Glauber dynamics of a lattice gas on the anisotropic triangular lattice

Every site of the anisotropic triangular lattice (each site has 4 slanted bonds and 2 horizontal bonds) has a particle (●) or none (○). A configuration's weight has a factor 2 per slanted bond with both ends occupied, 1/3 per horizontal bond with both ends occupied and 1/3 per particle. At rate 1 each site is redrawn given the rest. Bound the generator's least nonzero decay rate Δ, for all large periodic systems whose sides are multiples of 6 cells.

All bounds and ranges are rounded outwards (lower limits down, upper ones up). The percentage width comes from the printed bounds.

Dobrushin's bound. A one-site difference between two coupled copies heals at rate 1. It spreads to a neighbour no faster than its influence, the total variation by which it changes that neighbour's law. So Δ ≥ 1 − Σ influence. Throughout, outside neighbours are treated as independent, even if shared or adjacent, which only adds cases. A site's law, as one neighbour (the partner) changes, with one row for each value of its odds:
other neighbours | odds ●:○ without the partner | P(●) if the partner is ●, ○ | influence
slanted bond (largest only):
slanted ●●●, horizontal ●● | 8:27 | 16/43, 8/35 | 216/1505
slanted ●●●, horizontal ●○ | 8:9 | 16/25, 8/17 | 72/425
slanted ●●●, horizontal ○○ | 8:3 | 16/19, 8/11 | 24/209
slanted ●●○, horizontal ●○ | 4:9 | 8/17, 4/13 | 36/221
slanted ●●○, horizontal ○○ | 4:3 | 8/11, 4/7 | 12/77
slanted ●○○, horizontal ●○ | 2:9 | 4/13, 2/11 | 18/143
slanted ●○○, horizontal ○○ | 2:3 | 4/7, 2/5 | 6/35
slanted ○○○, horizontal ○○ | 1:3 | 2/5, 1/4 | 3/20
horizontal bond (largest only):
slanted ●●●●, horizontal ● | 16:9 | 16/43, 16/25 | 288/1075
slanted ●●●●, horizontal ○ | 16:3 | 16/25, 16/19 | 96/475
slanted ●●●○, horizontal ● | 8:9 | 8/35, 8/17 | 144/595
slanted ●●●○, horizontal ○ | 8:3 | 8/17, 8/11 | 48/187
slanted ●●○○, horizontal ● | 4:9 | 4/31, 4/13 | 72/403
slanted ●●○○, horizontal ○ | 4:3 | 4/13, 4/7 | 24/91
slanted ●○○○, horizontal ○ | 2:3 | 2/11, 2/5 | 12/55
slanted ○○○○, horizontal ○ | 1:3 | 1/10, 1/4 | 3/20
With the largest influences rounded up, 1 − (4·6/35 + 2·0.268) is about −0.22, so it fails.

Pairs. Minus the generator is a sum H of projectors hₓ = 1 − (conditional average over site x), which commute unless adjacent, so H² ≥ H + Σ{h,h′} over bonds. Also {h,h′} ≥ −c(h + h′), with c the two sites' maximal correlation given the rest. The largest distinct values:
bond | their odds without each other | joint weights | c²
slanted | 2:3, 2:3 | [[8,6], [6,9]] | 36²/(14·15·14·15) = 36/1225
horizontal | 16:9, 16:9 | [[256,432], [432,243]] | 124416²/(688·675·688·675) = 0.0718
So the largest c on each bond equals the largest influence, and this gains nothing on Dobrushin.

Clusters. A semidefinite program shares the products in H² among the bonds and the connected sets of k sites, so that each set's Σb{h,h′} + Σah is ≥ 0 for every boundary. Then Δ ≥ 1 − Σa, summed over the sets that contain a site.
k | shapes | boundary cases | Δ ≥ (each a constant) | Δ ≥ (each a depends on the neighbours) | unknowns in the latter | seconds
2 | 2 | 133 | fails (≈ −0.22) | fails (≈ −0.047) | 44 | 0.08
3 | 4 | 2394 | 0.365 | 0.429 | 274 | 5
Without the positive products of non-neighbours, k = 3 gives 0.429.

Upper bound. Δ ≤ ⟨H²⟩/⟨H⟩ for any test function. Take Σεₓuₓ, with u = 1, 0 on ●, ○ and ε having phases in multiples of π/3 whose differences have mean cosine 1/2 on slanted bonds and −1/2 on horizontal bonds (averaging over the pattern's symmetric images gives every such bond that mean). With dₓ = hₓuₓ, the ratio is 1 + 2Σ_bonds Re(ε*ε′)⟨dd′⟩/Σ_sites |ε|²⟨d²⟩. Each average lies between its extremes over all boundary conditions of a surrounding patch:
patch | ⟨d²⟩ | ⟨dd′⟩ slanted | ⟨dd′⟩ horizontal | Δ ≤
10 sites (0.04 s) | 0.127 to 0.221 | −0.034 to −0.0138 | 0.0238 to 0.0491 | 0.768
14 sites (0.06 s) | 0.141 to 0.219 | −0.0325 to −0.0161 | 0.0251 to 0.0461 | 0.739
20 sites (0.9 s) | 0.171 to 0.205 | −0.0303 to −0.0197 | 0.0288 to 0.0443 | 0.668
Per cell, the last is 1 + (−2·0.0197 − 0.0288)/(0.205). So 0.429 ≤ Δ ≤ 0.668, a width of 36% of the upper bound.